Ground state of 12 particles with the inverse-cube repulsion 1/r³ in an annulus

12 identical classical particles are confined to the flat annulus 0.5 ≤ ρ ≤ 1. Each of the 66 pairs adds v = 1/r³, with r the straight-line distance. Enclose the lowest energy E₀ over all configurations.

Bounds, including the cost of any other n, are rounded outwards (lower ones down, upper ones up). Gaps come from the printed bounds.

The tangent in r² at r = 1.48 gives v ≥ 0.77117 − 0.21125r² (rounded outwards). All points lie in a ball of squared radius 1, so Σ_pairs r² ≤ 144, and E₀ ≥ 20.4. A regular 12-gon at ρ = 1 has the distances 0.518, 1, 1.414, 1.732, 1.932, 2. Unrounded, they give v = 7.21, 1.00, 0.354, 0.192, 0.139, 0.125, so E₀ ≤ 107.5.

The best of 600 numerical descents (3 mirror lines), with its particles grouped by ρ, and with distances and energies from the unrounded positions:
particles | ρ | azimuths φ (°) | nearest r | Σv within
3 | 0.5 | 60 180 300 | 0.571 | 4.62
9 | 1 | 0 37 83 120 157 203 240 277 323 | 0.57 to 0.64 | 36.47
Pairs between rows add 48.09. The total, verified and rounded up, gives E₀ ≤ 89.18.

Let K(x, x′) = Σ_m K_m(ρ, ρ′) cos m(φ − φ′). If each K_m is a positive semidefinite form in a few functions of ρ, then Σ_ij K, with i = j included, is a sum of squares. Subtracting it and sharing the one-body terms among the pairs gives E₀ ≥ 66 min [v − 2K(x, x′) + W(x) + W(x′)] with W = −K(x, x)/11. With functions adapted to the trial configuration above, a semidefinite program picks K at sampled positions, and the minimum is then bounded rigorously on small cells that cover all positions. Its dual, the relaxed optimum, is a pair distribution that no configuration need have. The table gives its (uncertified) particle count and mean ρ in zones cut midway between the rows above. Gaps are relative to 12a|v′(a)| = 193, with a = 0.571 the median nearest distance.
functions for m = 0, 1, … | relaxed optimum | lower bound | gap | seconds
2 1 1 1 | 0.02 at 0.63, 11.98 at 1 | 51.2 | 20% | 5.9
3 2 2 1 1 | 0.02 at 0.58, 11.98 at 1 | 66.4 | 12% | 6.8
4 3 2 2 2 2 1 1 1 | 3 at 0.5, 9 at 1 | 86.82 | 1.2% | 8.0
5 4 4 3 3 3 3 2 2 1 1 1 1 | 2.81 at 0.5, 9.19 at 1 | 88.54 | 0.33% | 8.4
6 5 5 5 5 4 4 4 4 3 3 3 2 2 2 1 1 1 1 | 2.89 at 0.5, 9.11 at 1 | 88.68 | 0.26% | 9.5

A harmonic costs nothing on a thin ring where its own sum vanishes. On the trial's largest row, the unrounded angles give Σ_ij cos m(φ − φ′) = 0, 0, 0.5, 0, 0, 1.56, 0, 0, 72.93, 0, 0, 9.08, 0, 0 for m = 1 to 14. Of the best kernel's gap of 0.50 (with shares from unrounded values), 65% is the trial's Σ_ij K, led by m = 3 (29%), m = 12 (17%), m = 15 (9%) and m = 6 (7%). Passing from sampled positions to whole cells loses 5%, and the rest is pairs above the minimum.

The number n of particles with ρ < 0.75 is 3 in the trial and 2.89 in the best kernel's relaxed optimum. Once n is fixed, pairs with two, one or no particles there can have separate minima. For n = 3 a new kernel gives 3 × 1.29033 + 27 × 1.45101 + 36 × 1.26856 ≥ 88.71. One more kernel is made for n = 0 to 2 together and one for n = 4 to 12 together (26 s in all), and each n takes the best bound from any kernel, the earlier ones included:
n | E, at least
0 | 94.95
1 | 93.62
2 | 90.15
3 | 88.71
4 | 93.05
5 | 98.80
6 to 12 | 103.79
Every ground state thus has n = 3, and any other n costs at least 0.97 more. In all, 88.71 ≤ E₀ ≤ 89.18, a gap of 0.24% against the tangent's 36%.